The spinless Salpeter equation for a particle of mass 5 in a sum of two powers

In the continuum in three dimensions (ħ = c = 1), H = √(p² + 25) + V(r), with V = r − 0.2/r. Bound the lowest level E for ℓ = 0, 1 and 2. Gaps are relative to the kinetic energy, without the rest mass.

Bounds are rounded outwards (lower ones down, upper ones up). Gaps and other percentages come from the printed numbers.

Two local substitutes for the root give lower bounds. One is Herbst's inequality, which in the sector ℓ is |p| ≥ C/r with C = 2Γ(ℓ/2 + 1)²/Γ(ℓ/2 + ½)². It's applied after √(p² + 25) ≥ s|p| + 5√(1 − s²) for any s in [0, 1]. The other uses that the square root is operator monotone: for any φ(r), 25 + p² ≥ M = 25 + φ′ + (2ℓ + 2)φ/r − φ², so H ≥ V + √M if M ≥ 0. From above, the root lies below each tangent (25 + p² + μ²)/(2μ), which gives a Schrödinger operator, and Ritz's method can take it exactly in momentum space. All bounds are proved in interval arithmetic. Brackets show the gap to the best bound on the other side.

For ℓ = 0, where the kinetic energy is about 0.586 (uncertified):
- With C = 2/π and s = 0.43, V + 0.43C/r ≥ 0.5431, with its minimum at r ≈ 0.27, and the mass adds about 4.5141, so E ≥ 5.057 (97%).
- φ = 0.5/r gives M = 0.25/r² + 25 and E ≥ 4.787 (143%), tightest at r ≈ 0.19.
- φ = 0.2/r + 3.95r/(0.5 + r) gives M = 0.16/r² + 25 + 10.27/(0.5 + r) − 3.95r/(0.5 + r)² − 15.6025r²/(0.5 + r)² and E ≥ 5.574 (9.0%), tightest at r ≈ 0.15 and 0.62.
- φ = 0.042/r + 4.2r/(0.5 + r) + 1.18e^(−5r) gives M = 0.040236/r² + 25 + 12.2472/(0.5 + r) − 4.2r/(0.5 + r)² − 17.64r²/(0.5 + r)² + 2.26088e^(−5r)/r − 5.9e^(−5r) − 9.912r e^(−5r)/(0.5 + r) − 1.3924e^(−10r) and E ≥ 5.608 (3.2%), tightest at r ≈ 0.13 and 0.63.
- The best φ solves a Klein–Gordon problem: a validated node count shows 25 + p² ≥ max(5.6192 − V, 0)², so E ≥ 5.6192 (1.3%).
- The nonrelativistic tangent μ = 5 adds 5 to the level of p²/10 + V, at most 0.68375, so E ≤ 5.6838 (11%).
- The tangent μ = 5.55 adds about 5.02725 to the level of p²/11.1 + V, at most 0.62893, so E ≤ 5.6562 (6.3%).
- The radial function e^(−2.7r) has ⟨V⟩ = 7/450 ≈ 0.01556 and ⟨p²⟩ = 7.29, so Jensen's inequality would put its kinetic term below 5.68243. Its momentum density, ∝ p²/(p² + 7.29)⁴, gives about 5.62404, so E ≤ 5.6396 (3.5%).
- Polynomials of 4, 6 and 8 terms times e^(−8r) give E ≤ 5.6661, 5.6284 and 5.6269 (0.9 s).
So 5.6192 ≤ E ≤ 5.6269, a gap of 1.3%. The last Ritz step gained 19% of that.

For ℓ = 1, where the kinetic energy is about 0.630 (uncertified):
- With C = π/2 and s = 0.43, V + 0.43C/r ≥ 1.379, with its minimum at r ≈ 0.69, and the mass adds about 4.5141, so E ≥ 5.893 (61%).
- φ = 1.5/r gives M = 2.25/r² + 25 and E ≥ 5.849 (68%), tightest at r ≈ 0.65.
- φ = 0.084/r + 5r/(1 + r) gives M = 0.244944/r² + 25 + 24.16/(1 + r) − 5r/(1 + r)² − 25r²/(1 + r)² and E ≥ 6.260 (3.0%), tightest at r ≈ 0.21 and 0.92.
- The best φ gives E ≥ 6.2777 (0.19%).
- The nonrelativistic tangent μ = 5 adds 5 to the level of p²/10 + V, at most 1.33013, so E ≤ 6.3302 (8.3%).
- The tangent μ = 5.62 adds about 5.03420 to the level of p²/11.24 + V, at most 1.26054, so E ≤ 6.2948 (2.7%).
- The radial function r e^(−2.7r) has ⟨V⟩ = 1771/2700 ≈ 0.65593 and ⟨p²⟩ = 7.29, so Jensen's inequality would put its kinetic term below 5.68243. Its momentum density, ∝ p⁴/(p² + 7.29)⁶, gives about 5.64924, so E ≤ 6.3052 (4.4%).
- Polynomials of 4, 6 and 8 terms times r e^(−5r) give E ≤ 6.279004, 6.278887 and 6.278886 (0.8 s).
So 6.2777 ≤ E ≤ 6.278886, a gap of 0.19%. The last Ritz step gained under 0.1% of that.

For ℓ = 2, where the kinetic energy is about 0.743 (uncertified):
- With C = 8/π and s = 0.47, V + 0.47C/r ≥ 1.9968, with its minimum at r ≈ 1.0, and the mass adds about 4.4133, so E ≥ 6.410 (44%).
- φ = 2.5/r gives M = 6.25/r² + 25 and E ≥ 6.388 (47%), tightest at r ≈ 0.97.
- φ = 0.32/r + 4.91r/√(4 + r²) gives M = 1.4976/r² + 25 + 31.2276/√(4 + r²) − 24.1081r²/(4 + r²) − 4.91r²/(4 + r²)^(3/2) and E ≥ 6.7303 (0.88%), tightest at r ≈ 0.78 and 1.5.
- φ = 0.07/r + 4.8r/√(4 + r²) + 0.347r/(0.25 + r²) gives M = 0.3451/r² + 25 + 32.928/√(4 + r²) + 2.38042/(0.25 + r²) − 23.04r²/(4 + r²) − 3.3312r²/((0.25 + r²)√(4 + r²)) − 4.8r²/(4 + r²)^(3/2) − 0.814409r²/(0.25 + r²)² and E ≥ 6.7325 (0.59%), tightest at r ≈ 0.59 and 1.4.
- The best φ gives E ≥ 6.73601 (0.11%).
- The nonrelativistic tangent μ = 5 adds 5 to the level of p²/10 + V, at most 1.800828, so E ≤ 6.80083 (8.7%).
- The tangent μ = 5.74 adds about 5.047700 to the level of p²/11.48 + V, at most 1.703699, so E ≤ 6.75140 (2.1%).
- The radial function r² e^(−2.9r) has ⟨V⟩ = 4409/4350 ≈ 1.013563 and ⟨p²⟩ = 8.41, so Jensen's inequality would put its kinetic term below 5.780139. Its momentum density, ∝ p⁶/(p² + 8.41)⁸, gives about 5.751561, so E ≤ 6.76513 (3.9%).
- Polynomials of 4, 6 and 8 terms times r² e^(−6r) give E ≤ 6.7425481, 6.7368652 and 6.7368586 (1.1 s).
So 6.73601 ≤ E ≤ 6.7368586, a gap of 0.11%. The last Ritz step gained 0.78% of that.

The step from ℓ = 0 to ℓ = 1 is therefore between 0.6508 and 0.6597.